Gap of a frustration-free condensate with 3 modes

N bosons with annihilators a, b, c have the Hamiltonian H/N, where H = B₁†B₁ + B₂†B₂ + B₃†B₃ + B₄†B₄ + B₅†B₅ and
B₁ = a² − 2ab
B₂ = a² − c²
B₃ = 2ab − ac
B₄ = ab − 2b²
B₅ = 4b² − c²
Bound the least nonzero level Δ as N → ∞.

All bounds are rounded outwards (lower ones down, upper ones up). The percentage width comes from the printed bounds.

H is a sum of positive terms hᵢⱼ, one for each pair of particles. On monomials in the creation operators it acts by differentiation, and is an integer matrix. Two particles: H = [[4,−2,0,0,−2], [−4,9,−2,−4,0], [0,−2,1,0,0], [0,−2,0,40,−8], [−2,0,0,−8,4]] on a²,ab,ac,b²,c²; and H = 0 on any other pair. So a pair term has norm at most 41.943.

Upper bounds. A condensate φ on which every B vanishes has zero energy. Move one boson to an eigenvector of the weighted sum of ∇B∇Bᵀ/|φ|². That state is an eigenstate of H/N up to an error of order 1/√N, so each nonzero eigenvalue x is at least Δ. For example, by amplitudes a:b:c,
2:1:2 has [[21,−10,−16], [−10,100,−40], [−16,−40,36]]/9, x(9x² − 157x + 500) = 0, so Δ ≤ 4.1922.

Lower bounds. H² sums products of pair terms that coincide (≥ 0), share one particle (T) or are disjoint (R ≥ 0). If T + tR ≥ κH for n particles and some fixed t, averaging over the n-subsets of N particles gives T + tR(n − 3)/(N − 3) ≥ κH(N − 2)/(n − 2). For large N the left side is at most H², so Δ ≥ κ/(n − 2). For n = 3, κ is the least generalized eigenvalue away from the zero mode. On the class of connected states on which H acts:
a³,a²b,a²c,ab²,abc,ac²,b³,b²c,bc²,c³: H = [[12,−4,0,0,0,−2,0,0,0,0], [−12,22,−4,−8,0,0,0,0,−2,0], [0,−4,6,0,−2,0,0,0,0,−6], [0,−8,0,58,−2,−8,−12,0,0,0], [0,0,−4,−4,10,−4,0,−4,0,0], [−6,0,0,−8,−2,6,0,0,0,0], [0,0,0,−4,0,0,120,0,−8,0], [0,0,0,0,−2,0,0,40,0,−24], [0,−2,0,0,0,0,−24,0,4,0], [0,0,−2,0,0,0,0,−8,0,12]], T = [[120,−84,8,24,4,−20,0,0,8,0], [−252,386,−72,−392,20,48,72,0,−36,24], [24,−72,34,32,−6,0,0,32,8,−60], [72,−392,32,1674,−100,−152,−1548,8,72,0], [24,40,−12,−200,26,8,24,−4,0,0], [−60,48,0,−152,4,26,96,0,0,0], [0,24,0,−516,4,32,9624,0,−640,0], [0,0,32,8,−2,0,0,128,0,−192], [24,−36,8,72,0,0,−1920,0,128,0], [0,8,−20,0,0,0,0,−64,0,96]], κ = −2.827
That proves nothing.

Lower bounds on Δ as n grows. Knabe's version uses only the n-particle gap ε and the pair term's norm, and the other columns are κ/(n − 2):
n | largest matrix | gap ε of H ≥ | Knabe (ε − 41.943)/(n − 2) | t = 0 | t = 1 | t = 100 | seconds
3 | 10 | 2.242 | none | fails (≈ −2.8) | fails (≈ −2.8) | fails (≈ −2.8) | 0.02
4 | 15 | 6.194 | none | fails (≈ −0.40) | 0.727 | 1.95 | 0.03
5 | 21 | 11.04 | none | 0.00646 | 2.27 | 4.172 | 0.02
7 | 36 | 24.03 | none | 0.945 | 3.56 | 4.1838 | 0.03
10 | 66 | 36.82 | none | 1.62 | 3.87 | 4.1875 | 0.04
15 | 136 | 57.86 | 1.22 | 1.96 | 4.01 | 4.1894 | 0.08
25 | 351 | 99.83 | 2.51 | 2.27 | 4.096 | 4.1906 | 0.7

So 4.1906 ≤ Δ ≤ 4.1922, a width of 0.038% of the upper bound. A worst state (uncertified) at n = 25, t = 100 has mean composition 45:11:44%, against 44:11:44% (100% in all before rounding) for the best condensate above.